Alignment of XeH₂ in 50 GW/cm²

Treat XeH₂ as a rigid linear rotor with B = 70.36 GHz. A nonresonant laser of 50 GW/cm², polarized linearly, acts on its polarizability anisotropy of 8.9 Å³ (B3LYP/def2-TZVPPD). The coupling is 0.3163 GHz per Å³·GW/cm². In units of B, rounded, with constants dropped and nuclear spin ignored,

H = J² − 2 cos²θ,

where θ is the angle between axis and field. The angular momentum J has projection M = 0 on the field. Bound the lowest energy E in this sector, and its ⟨cos²θ⟩. All claims are about this model, not about experiment.

Bounds, including derived ones and the tabulated min U and max U, are rounded outwards (lower ones down, upper ones up). Slacks come from the printed numbers.

Put c = cos θ and write the state's θ dependence as f(c). Then H takes f to −(1 − c²)f″ + 2cf′ + (−2c²)f. Dropping the derivatives gives E ≥ −2.00, from c = −1. The field-free state f = 1 has ⟨c⟩ = 0 and ⟨c²⟩ = 1/3, so E ≤ −0.66666.

For f = exp(∫W dc) the local energy is

U = −2c² + 2cW − (1 − c²)(W′ + W²),

and Barta's inequalities put E between its least and greatest values on [−1, 1]. The least is concave in W, so finding a good polynomial W is a convex problem.

W = 0.68c gives U = −0.68 − 0.4224c² + 0.4624c⁴, with minima −0.7765 at c = ±0.68.

W = 0.7253c − 0.092c³ gives U ≈ −0.7253 − 0.07416c² + 0.199515c⁴ − 0.141919c⁶ + 0.008464c⁸, with minima −0.73356 at c = ±0.5 and −0.73340 at c = ±1.

W = 0.729185c − 0.112275c³ + 0.0189c⁵ gives U ≈ −0.729185 − 0.0073308c² + 0.0395743c⁴ − 0.0716074c⁶ + 0.0444129c⁸ − 0.0046012c¹⁰ + 0.0003572c¹², with minima −0.729615 at c = ±0.37 and −0.729616 at c = ±0.88.

In the table, Ritz's upper bound uses a polynomial f of one degree more than W. Degree 25 gives E ≤ −0.72939126, which is 0.0627 below the field-free state's energy. Slack is the distance from min U up to that bound, relative to 0.0627. The moments are those of the dual optimum, an uncertified distribution on the lowest points of U.

degree of W | min U | slack | max U | Ritz | ⟨c²⟩ | time
1 | −0.777 | 76% | −0.640 | −0.72924 | 0.446 | 40 ms
3 | −0.7336 | 6.7% | −0.7253 | −0.72939121 | 0.404 | 70 ms
5 | −0.72962 | 0.36% | −0.7283 | −0.72939126 | 0.398 | 100 ms
7 | −0.729408 | 0.027% | −0.729365 | −0.72939126 | 0.398 | 200 ms
9 | −0.72939216 | 0.0014% | −0.7293851 | −0.72939126 | 0.398 | 300 ms

The state of degree 25 has ⟨c²⟩ = 0.398. Altogether −0.72939216 ≤ E ≤ −0.72939126, or about −51.32 GHz for XeH₂. Ritz's bound is at least as close as Barta's in every row.

E is concave in the coupling x = 2 of cos²θ, with slope −⟨cos²θ⟩. Lower bounds on either side (each from its own W), with the Ritz bound at x (rounded up), therefore enclose the slope. W of degree 1 gives E ≥ −0.36 at x = 1 and E ≥ −1.26 at 3, so (−0.36 + 0.72)/1 ≤ ⟨cos²θ⟩ ≤ (−0.72 + 1.26)/1, or 0.36 ≤ ⟨cos²θ⟩ ≤ 0.54. W of degree 3 gives E ≥ −0.615 at x = 1.7 and E ≥ −0.857 at 2.3, so (−0.615 + 0.729)/0.3 ≤ ⟨cos²θ⟩ ≤ (−0.729 + 0.857)/0.3, or 0.380 ≤ ⟨cos²θ⟩ ≤ 0.427. W of degree 9 gives E ≥ −0.7254179 at x = 1.99 and E ≥ −0.73337 at 2.01, so (−0.7254179 + 0.7293912)/0.01 ≤ ⟨cos²θ⟩ ≤ (−0.7293912 + 0.73337)/0.01, or 0.39733 ≤ ⟨cos²θ⟩ ≤ 0.39788.

Gaps and ratios use the printed bounds unless stated. Intermediate decimals and uncertified values are each rounded from full precision. The final lower bound is the table's at degree 9.